Building the Kantorovich potential of four electrons on 9 sites of a triangular lattice

A finite lattice model has four electrons, at most one per site. Along two unit vectors at 60°, the sites are A (3,0), B (1,1), C (2,1), D (0,2), E (1,2), F (2,2), G (0,3), H (1,3), J (2,3):

      A
   B C
  D E F
   G H J

The Coulomb pair energy 36/r is rounded to w = 36, 21, 18, 14, 12 at squared distances r² = 1, 3, 4, 7, 9. The mean occupations are ρ = A 0.7, B 0.5, C 0.35, D 0.65, E 0.2, F 0.35, G 0.3, H 0.35, J 0.6. A plan is a mixture of configurations (lists of occupied sites) with these means, and V is the least mean repulsion of any plan. No quantum state with these occupations has less.

The pair energies are
   B  C  D  E  F  G  H  J
A 21 36 14 18 21 12 14 14
B    36 36 36 21 21 18 14
C       21 36 36 18 21 18
D          36 18 36 21 14
E             36 36 36 21
F                21 36 36
G                   36 18
H                      36

Given any potential u on the sites, call a configuration's repulsion minus its sum of u its net energy. If c is the lowest of the 126 net energies, averaging gives V ≥ c + Σ u_i ρ_i. Start from the Fermi–Amaldi potential, 3/4 of Σ_{j≠i} w_ij ρ_j, rounded: u = A 45, B 65, C 75, D 56, E 86, F 73, G 65, H 69, J 50. The lowest is ABFG, with c = 117 − 45 − 65 − 73 − 65 = −131, so V ≥ −131 + 243.05 = 112.05.

If every lowest configuration has at most k electrons in a set S, but ρ(S) > k, raising u on S by δ gains δ(ρ(S) − k), until a fuller configuration ties. Each step scans many sets for an S with a large gain. It lists the configurations that are lowest, then one that ties with them soonest and its present net energy.
1. S = D has ρ = 0.65 but gets none from ABFG. CDEJ has 1 there, at 146 − 75 − 56 − 86 − 50 = −121, so δ = 10. Now u = (45, 65, 75, 66, 86, 73, 65, 69, 50), c = −131, V ≥ 118.55.
2. S = ABCDFJ has ρ = 3.15 but gets 3 from ABFG, CDEJ, CDGJ. CDFJ has 4 there, at 143 − 75 − 66 − 73 − 50 = −121, so δ = 10. Now u = (55, 75, 85, 76, 86, 83, 65, 69, 60), c = −161, V ≥ 120.05.
3. S = ABHJ has ρ = 2.15 but gets at most 2 from ABFG, CDEJ, CDFJ, CDGJ. ABGJ has 3 there, at 100 − 55 − 75 − 65 − 60 = −155, so δ = 6. Now u = (61, 81, 85, 76, 86, 83, 65, 75, 66), c = −173, V ≥ 120.95.
4. S = ACDH has ρ = 2.05 but gets 1 from ABFG, ABGJ. ACDH has 4 there, at 127 − 61 − 85 − 76 − 75 = −170, so δ = 3/3 = 1. Now u = (62, 81, 86, 77, 86, 83, 65, 76, 66), c = −174, V ≥ 122.
5. S = BD has ρ = 1.15 but gets 1 from ABFG, ABGJ, ACDH, ACDJ, ADEJ, ADFH, CDHJ. ABDJ has 2 there, at 113 − 62 − 81 − 77 − 66 = −173, so δ = 1. Now u = (62, 82, 86, 78, 86, 83, 65, 76, 66), c = −175, V ≥ 122.15.
6. S = ABCEFHJ has ρ = 3.05 but gets 3 from ABDJ, ABFG, ABGJ, ACDH, ACDJ, ADEJ, ADFH, CDHJ. ABEJ has 4 there, at 124 − 62 − 82 − 86 − 66 = −172, so δ = 3. Now u = (65, 85, 89, 78, 89, 86, 65, 79, 69), c = −184, V ≥ 122.3.
7. S = BCDEF has ρ = 2.05 but gets at most 2 from ABDJ, ABEJ, ABFG, ABFH, ABGJ, ACDH, ACDJ, ADEJ, ADFH, CDHJ. ABDF has 3 there, at 131 − 65 − 85 − 78 − 86 = −183, so δ = 1. Now u = (65, 86, 90, 79, 90, 87, 65, 79, 69), c = −186, V ≥ 122.35.

The lowest configurations can now be mixed into ρ, and such a plan attains the bound:
probability | configuration | repulsion | sum of u
0.3 | ABFG | 21 + 21 + 12 + 21 + 21 + 21 = 117 | 303
0.3 | CDHJ | 21 + 21 + 18 + 21 + 14 + 36 = 131 | 317
0.15 | ADEJ | 14 + 18 + 14 + 36 + 14 + 21 = 117 | 303
0.1 | ABDJ | 21 + 14 + 14 + 36 + 14 + 14 = 113 | 299
0.05 | ABDF | 21 + 14 + 21 + 36 + 21 + 18 = 131 | 317
0.05 | ABEJ | 21 + 18 + 14 + 36 + 14 + 21 = 124 | 310
0.05 | ACDH | 36 + 14 + 14 + 21 + 21 + 21 = 127 | 313
Hence V = 0.3·117 + 0.3·131 + 0.15·117 + 0.1·113 + 0.05·131 + 0.05·124 + 0.05·127 = 122.35, which is 39.92 below the mean field, Σ_{i<j} w_ij ρ_i ρ_j ≈ 162.27. Relative to that 39.92, the gap was 26% initially, 5.8% after step 2, 0.88% after step 4 and 0.13% after step 6.

Since c doesn't depend on ρ, the same u is a tangent bound for every other density:
charge moved | tangent bound | exact | an optimal plan
0.1 from E to D | 122.35 − 0.1·11 = 121.25 | 121.65 | 0.25 ABFG + 0.25 CDHJ + 0.2 ABDJ + 0.1 ADEJ + 0.05 ABDF + 0.05 ACDH + 0.05 ADFH + 0.05 CDGJ
0.15 from A to E | 122.35 + 0.15·25 = 126.1 | 127.1 | 0.25 ABFG + 0.2 ADEJ + 0.2 CDHJ + 0.1 BDFH + 0.1 CDEJ + 0.05 ABDH + 0.05 ABEJ + 0.05 BCGJ
0.25 from H to D | 122.35 + 0.25·0 = 122.35 | 124 | 0.3 ABDF + 0.2 ADEJ + 0.2 CDGJ + 0.1 ABDJ + 0.05 ABFG + 0.05 ACDH + 0.05 BCGJ + 0.05 CDHJ
0.3 from F to A | 122.35 − 0.3·22 = 115.75 | 116 | 0.35 ACDH + 0.25 ABGJ + 0.15 ABDJ + 0.15 ADEJ + 0.05 ABEJ + 0.05 ABFG